Hydrogen in a spherical cavity with a Robin wall: Temple and Lehmann bounds

In atomic units, H = −½∇² − 1/r acts in the 3D continuum region r < 1, with ∂ψ/∂r = ½ψ at r = 1. Enclose E, the lowest level with ℓ = 0. Levels are counted within that sector.

Bounds, including intermediate ones, are rounded outwards (lower ones down, upper ones up). Gaps and percentages come from the printed numbers.

If E < ρ ≤ E₂, the second level, then (H − E)(H − ρ) ≥ 0. That gives Temple's E ≥ ⟨H⟩ − variance/(ρ − ⟨H⟩) whenever ⟨H⟩ < ρ. A polynomial with one node whose local energy Hψ/ψ is proved to exceed 6.63 shows that E₂ does too. Rounding down, take ρ = 6.6.

Put r = x and write the radial function as f(x). On 0 < x < 1,
  Hf = [−x f″ − 2f′ − 2f]/(2x).
The measure is x² dx, and f needs f′(1) = ½f(1). The first three basis functions are
  f₁ = 1 + x,  Hf₁ = −2/x − 1
  f₂ = 3x − x²,  Hf₂ = −3/x + x
  f₃ = 5x² − 3x³,  Hf₃ = −15 + 13x + 3x²
i, j | ⟨fᵢ, fⱼ⟩ | ⟨fᵢ, Hfⱼ⟩ | ⟨Hfᵢ, Hfⱼ⟩
1, 1 | 31/30 | −9/4 | 19/3
1, 2 | 59/60 | −41/20 | 79/12
2, 2 | 33/35 | −109/60 | 36/5
1, 3 | 19/21 | −9/5 | 359/60
2, 3 | 7/8 | −649/420 | 33/5
3, 3 | 23/28 | −205/168 | 531/70

Alone, f₁ has ⟨H⟩ = −135/62 ≈ −2.1774 and variance 1.388. Subtracting 1.388/8.777 ≈ 0.1581 gives E ≥ −2.336.
The 2×2 secular equation 185ε² − 832ε − 2898 = 0 has roots −2.3034 and 6.8008 (rounded up), so E ≤ −2.3034. Lehmann's vector, which maximizes the Temple bound, is near
  f = 20f₁ − 13f₂ = 20 − 19x + 13x²,
  Hf = −1/x − 20 − 13x,
with ⟨H⟩ = −59227/25764 ≈ −2.2988278 and variance 0.042824. Subtracting 0.042824/8.8988 ≈ 0.0048123 gives E ≥ −2.30365.
The 3×3 secular equation 1150ε³ − 37625ε² + 124572ε + 500640 = 0 has roots −2.3034, 6.6651 and 28.356 (rounded up), so E ≤ −2.3034. Lehmann's vector is near
  f = 56f₁ − 37f₂ − f₃ = 56 − 55x + 32x² + 3x³,
  Hf = −1/x − 41 − 50x − 3x²,
with ⟨H⟩ ≈ −2.286645 and variance 0.15072. Subtracting 0.15072/8.8866 ≈ 0.016960 gives E ≥ −2.3037.

More polynomials close the gap, which is given relative to Δ = E₂ − E ≈ 8.94:
functions | Ritz upper | Temple with Ritz's vector | Lehmann lower | gap/Δ | seconds
1 | −2.17 | −2.34 | −2.34 | 0.019 | 0.003
2 | −2.30341 | −2.30470 | −2.30362 | 2.3e-5 | 0.002
3 | −2.30346 | −2.30413 | −2.30359 | 1.5e-5 | 0.003
4 | −2.3035211 | −2.3035236 | −2.3035224 | 1.5e-7 | 0.006
6 | −2.30352119487 | −2.30352119537 | −2.30352119513 | 2.9e-11 | 0.008

At ρ = 6.6, raising the lower bound from −2.30359 to −2.30352119513 closes 53% of the 3-function gap.

The sector's lowest level of H + g/r is concave in g, with slope ⟨1/r⟩. Local-energy bounds put it above −2.1510 at g = 0.1, above −2.4577 at g = −0.1 and below −2.3035 at g = 0. The two chords give 1.525 ≤ ⟨1/r⟩ ≤ 1.542.